Order of two Bloch levels at R in a simple cubic lattice with space group Pn3̄m

A particle in the infinite continuum has H = −∇² + V, with

V = 0.4 C₁ − C₂ − 0.2 C₃
C₁ = cos(x + y) − cos(x − y) + cyclic
C₂ = cos x cos y cos z
C₃ = cos(2x + 2y) + cos(2x − 2y) + cyclic

Lengths are in units of a/2π and energies of (2πħ/a)²/2m, for a cube of side a. Reciprocal vectors G = (h, j, l) have integer entries, and |G|² = h² + j² + l².

At Bloch vector k = (1/2, 1/2, 1/2), sector A is even under (x, y, z) → (−z + π, y, −x + π) and (−y + π, −x + π, z), and odd under (−x, y + π, z + π). Sector B is even under (y, x, z), (x, −z + π, −y + π) and (−x, y + π, z + π). Bound their lowest levels, E_A and E_B, and Δ = E_B − E_A. “+ cyclic” adds the two images, under x → y → z → x, of all the terms before it in its sum.

Bounds are rounded outwards (lower ones down, upper ones up), and each term in a sum's upper bound is rounded up. Percentages and bounds on Δ come from the printed numbers.

Term by term V ≥ −(0.4×6 + 1×1 + 0.2×6) = −4.6, and subdividing the cell proves V ≥ v = −3.61.

Sector A has symmetrized waves of kinetic energy 0.75, 2.75, 4.75, …, of which six are needed.

function | kinetic energy t | mean square
f₁ = sin(x/2 + y/2) cos(z/2) + cos(x/2 − y/2) sin(z/2) | 0.75 | 1/2
f₂ = sin(3x/2 + y/2 + z/2) − sin(3x/2 + y/2 − z/2) − sin(3x/2 − y/2 + z/2) − sin(3x/2 − y/2 − z/2) + cyclic | 2.75 | 6
f₃ = sin(3x/2 + 3y/2 + z/2) + sin(3x/2 + 3y/2 − z/2) − sin(3x/2 − 3y/2 + z/2) + sin(3x/2 − 3y/2 − z/2) + cyclic | 4.75 | 6
f₄ = sin(3x/2 + 3y/2) cos(3z/2) + cos(3x/2 − 3y/2) sin(3z/2) | 6.75 | 1/2
f₅ = sin(5x/2 + 3y/2 + z/2) − sin(5x/2 + 3y/2 − z/2) + sin(5x/2 − 3y/2 + z/2) + sin(5x/2 − 3y/2 − z/2) + sin(5x/2 + y/2 + 3z/2) + sin(5x/2 + y/2 − 3z/2) − sin(5x/2 − y/2 + 3z/2) + sin(5x/2 − y/2 − 3z/2) + cyclic | 8.75 | 12
f₆ = sin(5x/2 + 5y/2 + z/2) + sin(5x/2 + 5y/2 − z/2) + sin(5x/2 − 5y/2 + z/2) − sin(5x/2 − 5y/2 − z/2) + cyclic | 12.75 | 6

C₁f₁ = −(3/2) f₁ + (1/2) f₂ + (1/4) f₃
C₂f₁ = −(1/8) f₁ − (1/16) f₂ + (1/16) f₃ + (1/8) f₄
C₃f₁ = −(1/4) f₃ + (1/4) f₅ + (1/4) f₆
Vf₁ = −0.475 f₁ + 0.2625 f₂ + 0.0875 f₃ − 0.125 f₄ − 0.05 f₅ − 0.05 f₆

So f₁ has energy θ = 0.75 − 0.475 = 0.275, and squared couplings (after normalization) w₂ = 0.2625²×12 = 0.826875, w₃ = 0.0875²×12 = 0.091875, w₄ = 0.125² = 0.015625, w₅ = 0.05²×24 = 0.06 and w₆ = 0.05²×12 = 0.03. W = V − v is nonnegative with mean 3.135 in f₁, so Cauchy–Schwarz gives W ≥ |Wf₁⟩⟨Wf₁|/⟨f₁, Wf₁⟩ (Aronszajn). This rank-one term lifts the lowest level of −∇² + v from −2.86 to at least E, for any E between that and the next level, −0.86, at which Σ w/(t + v − E) ≤ 3.135²/(E + 2.86) − 3.135. At E = −1.18 the left side is 0.826875/0.32 + 0.091875/2.32 + 0.015625/4.32 + 0.06/6.32 + 0.03/10.32 ≤ 2.584 + 0.040 + 0.004 + 0.010 + 0.003 = 2.641 and the right is at least 2.715, so E_A ≥ −1.18. V averages −0.55 in f₂, so f₁ + u f₂ has energy (0.275 + 6.3 u + 26.4 u²)/(1 + 12 u²), and u = −0.11 gives E_A ≤ −0.08.

Sector B starts at t = 0.75, 2.75, 4.75, …, of which six are needed.

function | t | mean square
g₁ = sin(x/2 + y/2) sin(z/2) + cos(x/2 − y/2) cos(z/2) | 0.75 | 1/2
g₂ = cos(3x/2 + y/2 + z/2) + cos(3x/2 + y/2 − z/2) + cos(3x/2 − y/2 + z/2) − cos(3x/2 − y/2 − z/2) + cyclic | 2.75 | 6
g₃ = cos(3x/2 + 3y/2 + z/2) − cos(3x/2 + 3y/2 − z/2) + cos(3x/2 − 3y/2 + z/2) + cos(3x/2 − 3y/2 − z/2) + cyclic | 4.75 | 6
g₄ = sin(3x/2 + 3y/2) sin(3z/2) + cos(3x/2 − 3y/2) cos(3z/2) | 6.75 | 1/2
g₅ = cos(5x/2 + 3y/2 + z/2) + cos(5x/2 + 3y/2 − z/2) − cos(5x/2 − 3y/2 + z/2) + cos(5x/2 − 3y/2 − z/2) + cos(5x/2 + y/2 + 3z/2) − cos(5x/2 + y/2 − 3z/2) + cos(5x/2 − y/2 + 3z/2) + cos(5x/2 − y/2 − 3z/2) + cyclic | 8.75 | 12
g₆ = cos(5x/2 + 5y/2 + z/2) − cos(5x/2 + 5y/2 − z/2) − cos(5x/2 − 5y/2 + z/2) − cos(5x/2 − 5y/2 − z/2) + cyclic | 12.75 | 6

C₁g₁ = −(3/2) g₁ + (1/2) g₂ − (1/4) g₃
C₂g₁ = (1/8) g₁ + (1/16) g₂ + (1/16) g₃ + (1/8) g₄
C₃g₁ = (1/4) g₃ + (1/4) g₅ − (1/4) g₆
Vg₁ = −0.725 g₁ + 0.1375 g₂ − 0.2125 g₃ − 0.125 g₄ − 0.05 g₅ + 0.05 g₆

Here θ = 0.75 − 0.725 = 0.025, and w₂ = 0.1375²×12 = 0.226875, w₃ = 0.2125²×12 = 0.541875, w₄ = 0.125² = 0.015625, w₅ = 0.05²×24 = 0.06 and w₆ = 0.05²×12 = 0.03. Now W has mean 2.885, and E = −1.03 lies between −2.86 and −0.86. The sum is 0.226875/0.17 + 0.541875/2.17 + 0.015625/4.17 + 0.06/6.17 + 0.03/10.17 ≤ 1.335 + 0.250 + 0.004 + 0.010 + 0.003 = 1.602, against 2.885²/1.83 − 2.885 ≥ 1.663, so E_B ≥ −1.03. V averages −0.6 in g₃, so g₁ + u g₃ has energy (0.025 − 5.1 u + 49.8 u²)/(1 + 12 u²), and u = 0.05 gives E_B ≤ −0.10.

So far −0.95 ≤ Δ ≤ 1.08, which leaves the order open. Now let P project on a sector's n functions of least kinetic energy, listed above or not. Ritz's upper bound ignores the rest. Schur's lower bound keeps the couplings to them, but lowers V to −3.61 among them. Aronszajn's lowers W = V + 3.61 ≥ 0 to WP(PWP)⁻¹PW, and also bounds the second level, which Temple's inequality needs.

sector | n | Ritz (upper) | Schur | Aronszajn | Temple | (upper − best lower)/splitting | time
A | 1 | 0.28 | −1.38 | −1.18 | −2.45 | 1889% | 4 ms
A | 3 | −0.140 | −0.233 | −0.222 | −0.313 | 106% | 6 ms
A | 7 | −0.1909 | −0.1981 | −0.1977 | −0.2197 | 8.8% | 6 ms
A | 16 | −0.196447 | −0.196505 | −0.196503 | −0.196949 | 0.072% | 6 ms
A | 39 | −0.19649837 | −0.19649841 | −0.19649841 | −0.19649887 | 5.2×10⁻⁵% | 10 ms
B | 1 | 0.03 | −1.12 | −1.03 | no bound | 1371% | 6 ms
B | 3 | −0.240 | −0.290 | −0.286 | −0.395 | 60% | 5 ms
B | 7 | −0.2676 | −0.2757 | −0.2754 | −0.3090 | 10% | 8 ms
B | 16 | −0.273749 | −0.273808 | −0.273807 | −0.274419 | 0.075% | 6 ms
B | 39 | −0.27380081 | −0.27380085 | −0.27380085 | −0.27380163 | 5.2×10⁻⁵% | 9 ms

Hence −0.07730248 ≤ Δ ≤ −0.07730240, and B is lower. Among all the levels at this k (uncertified), E_A is band 2 and E_B is band 1.

First-order perturbation theory gives Δ = −0.25. Second order gives 0.275 − 0.826875/2 − 0.091875/4 − 0.015625/6 − 0.06/8 − 0.03/12 ≈ −0.174 for A, which is provably too high, by about 29% of |Δ|. For B it gives 0.025 − 0.226875/2 − 0.541875/4 − 0.015625/6 − 0.06/8 − 0.03/12 ≈ −0.237, which is provably too high, by about 48% of |Δ|.

Against E_B ≈ −0.27380, at n = 7 the Ritz value, −0.26766, is 0.00614 too high and the Schur bound, −0.27569, is 0.00189 too low. The omitted part of the state has mean kinetic energy 13 and mean potential −0.7 (uncertified), where the bound assumes −3.61. Giving every omitted function the least of their kinetic energies, 12.75, makes the Schur bound −0.27609, which multiplies its error by 1.2. Using the floor −4.6 instead makes the Schur bound −0.27662, which multiplies its error by 1.5.